Weighted clusters for a compass-type model on the triangle-decorated NbO net, K = (−1, −1, −1)

Spins 1/2 with Pauli matrices σ = (X, Y, Z) sit on the infinite NbO net with an extra site joined to both ends of every bond. Its 3D cell has nine sites (A1 to A3, B1 to B6), and A2(1,1,0) is A2 shifted by (1,1,0) cells. Each cell's 18 bonds form three symmetry classes:
class 1, K₁ = −1: x-bonds A1–A2(1,1,0), A1–A3(1,0,0), A2–A3; y-bonds A1–A2, A1–A3(0,0,−1), A2–A3(0,−1,−1) (original bonds, making a connected net)
class 2, K₂ = −1: x-bonds A1–B3, A2–B5(0,−1,−1), A3–B1(0,0,1); y-bonds A1–B2, A2–B6(−1,−1,0), A3–B4 (making three-site paths)
class 3, K₃ = −1: z-bonds A1–B1, A1–B6, A2–B3, A2–B4, A3–B2(−1,0,0), A3–B5 (making three-site paths)
H = Σ K σᵞᵢσᵞⱼ counts each bond once. Here γ is the bond's own axis. Bound the ground-state energy per site, e.

Bounds are rounded outwards (lower ones down, upper ones up). Gaps and percentages come from the printed numbers.

Let k₁, k₂, k₃ be the means of ⟨σᵞσᵞ⟩ over each class. Then e = −(2/3)k₁ − (2/3)k₂ − (2/3)k₃. A symmetry that permutes the bonds' axes permutes X, Y and Z with them, by a rotation that includes time reversal if the permutation is odd. A site's half of its bonds splits by axis into anticommuting sums, with norms (1.5, 1.5, 1) at A1 and (0.5, 0.5) at B1. Their squares add, so e ≥ −(1/3)√(1.5² + 1.5² + 1²) − (2/3)√(0.5² + 0.5²) ≥ −1.2532.

Any state bounds e from above. These repeat a unit along the given cell vectors, perhaps with commuting or disjoint gates on top, so that interval arithmetic can evaluate them on the infinite lattice.
optimized unit | repeated by | e ≤
nine unentangled spins | (1,0,0) (0,1,0) (0,0,1) | −0.8047
nine spins with 18 commuting gates exp(−iθSᶻSᶻ), one a bond, in local axes | (1,0,0) (0,1,0) (0,0,1) | −0.8981
one 15-site and one 12-site cluster | (1,1,−1) (1,0,1) (0,1,1) | −0.8782
one 15-site and one 12-site cluster joined by six 4-site gates | (1,1,−1) (1,0,1) (0,1,1) | −0.9066

For Anderson's cluster bound, spread one cell's total couplings, −6 for k₁, −6 for k₂ and −6 for k₃, over the matching terms in a cluster, to make an operator W. Averaged over its symmetry copies, ⟨W⟩ = 9e in the ground state, so e ≥ λ/9 for its lowest eigenvalue λ. The weights can be tuned, and other terms added with weights that cancel over equivalent places, since neither changes that average. These are six of 47 clusters tried with tuned weights, each the best trade-off of bound and simplicity in its size range, except V, picked as a weaker contrast:
I, B1 with its two neighbours and two further sites: B1, A1, A3(0,0,−1), B3, A2
II, B1 with its two neighbours and four further sites: B1, A1, A3(0,0,−1), B3, A2, B5(0,0,−1), A2(0,1,0)
III, B1 with its two neighbours and six further sites: B1, A1, A3(0,0,−1), B3, A2, B5(0,0,−1), A2(0,1,0), B6, A2(1,1,0)
IV, B1 with its two neighbours and eight further sites: B1, A1, A3(0,0,−1), B3, A2, B5(0,0,−1), A2(0,1,0), B6, A2(1,1,0), B2(−1,0,−1), A1(−1,0,−1)
V, A1 with its eight neighbours and two further sites: A1, B1, B6, A3(0,0,−1), A2(1,1,0), B2, B3, A2, A3(1,0,0), B4(0,0,−1), B5(1,0,−1)
VI, B1 with its two neighbours and nine further sites: B1, A1, A3(0,0,−1), B3, A2, B5(0,0,−1), A2(0,1,0), B6, A2(1,1,0), B2(−1,0,−1), A1(−1,0,−1), B4(0,0,−1)

The table has certified lower bounds on e, with the number of free weights in brackets. The gap is from a row's best bound to the best trial state's energy, relative to that energy's magnitude, 0.9066.
cluster | sites | bonds by class | equal weights | tuned weights | added pair terms | added four-site terms | gap | seconds
I | 5 | 2+2+2 | −1.1005 | −1.0673 (3) | −1.0673 (9) | none free | 18% | <0.1
II | 7 | 3+3+3 | −1.0742 | −1.0370 (6) | −1.0370 (31) | not run | 14% | 0.1
III | 9 | 4+4+4 | −1.0558 | −1.0206 (9) | −1.0154 (45) | not run | 12% | 0.8
IV | 11 | 5+5+5 | −1.0447 | −1.0040 (12) | −1.0020 (78) | not run | 11% | 8
V | 11 | 4+6+4 | −1.1291 | −1.0260 (4) | −0.9864 (18) | not run | 8.8% | 4
VI | 12 | 5+6+5 | −1.0500 | −1.0006 (13) | not run | not run | 10% | 5
On V, tuned weights close 46% of the gap from −1.1291 and added pair terms 18%.

Number the sites of VI from 1 to 12. Each row's terms share its weight evenly.
for | terms | equal weight | mean in a ground state of that W | tuned weight
k₁ | 2–3 | −1.2 | 0.447 | −2.6
k₁ | 2–5 | −1.2 | 0.425 | −0.8
k₁ | 2–9 | −1.2 | 0.407 | −0.7
k₁ | 3–7 | −1.2 | 0.572 | −0.9
k₁ | 3–11 | −1.2 | 0.363 | −1
k₂ | 1–3 | −1 | 0.343 | −2.3
k₂ | 2–4 | −1 | 0.348 | −1.5
k₂ | 3–12 | −1 | 0.742 | −0.6
k₂ | 6–7 | −1 | 0.651 | −0.6
k₂ | 8–9 | −1 | 0.682 | −0.4
k₂ | 10–11 | −1 | 0.796 | −0.6
k₃ | 1–2 | −1.2 | 0.614 | −1.7
k₃ | 2–8 | −1.2 | 0.521 | −1
k₃ | 3–6 | −1.2 | 0.390 | −1.4
k₃ | 3–10 | −1.2 | 0.382 | −1.4
k₃ | 4–5 | −1.2 | 0.787 | −0.5
Equal weights let k₂ be 0.343 on 1–3 but 0.796 on the equivalent 10–11. Tuning gives these two terms the weights −2.3 and −0.60, and both means become 0.541 in a mixture of the tuned W's lowest states. With these rounded weights, interval Cholesky factorization proves W ≥ −9.0071, so e ≥ −1.0008. The table's −1.0006 comes from a separate certificate, with the weights tuned to seven decimals.

The best lower bound is the table's entry for V with added pair terms, whose certificate isn't printed. So −0.9864 ≤ e ≤ −0.9066, which is 0.1019 to 0.1817 below the unentangled state's −0.8047.
uncertified mean | optimum of cluster V | best trial state | difference × coefficient in e
k₁ | 0.4532 | 0.4472 | 0.0040
k₂ | 0.5284 | 0.6112 | −0.0552
k₃ | 0.4980 | 0.3016 | 0.1309
The last column adds up to 0.0797, which differs from cluster V's gap of 0.0798 owing to rounding.

Retuning cluster IV, without added terms, at other values of K₂ gives these bounds, beside its uncertified means:
K₂ | e ≥ | k₁ | k₂ | k₃
−1.75 | −1.3557 | 0.34 | 0.81 | 0.28
−1.5 | −1.2259 | 0.39 | 0.74 | 0.33
−1.25 | −1.1081 | 0.43 | 0.67 | 0.40
−0.75 | −0.9159 | 0.43 | 0.48 | 0.58
−0.5 | −0.8468 | 0.41 | 0.35 | 0.69
0 | −0.7819 | 0.34 | −0.0002 | 0.83
Used as a trial state at another K₂, the original ground state has energy e + ((2/3)k₂)(K₂ + 1), which can't be below that row's bound. Since e ≤ −0.9066, K₂ = 0 gives k₂ ≥ (−0.7819 + 0.9066)/(2/3) ≥ 0.187 and K₂ = −1.75 gives k₂ ≤ (−1.3557 + 0.9066)/(−0.5) ≤ 0.899.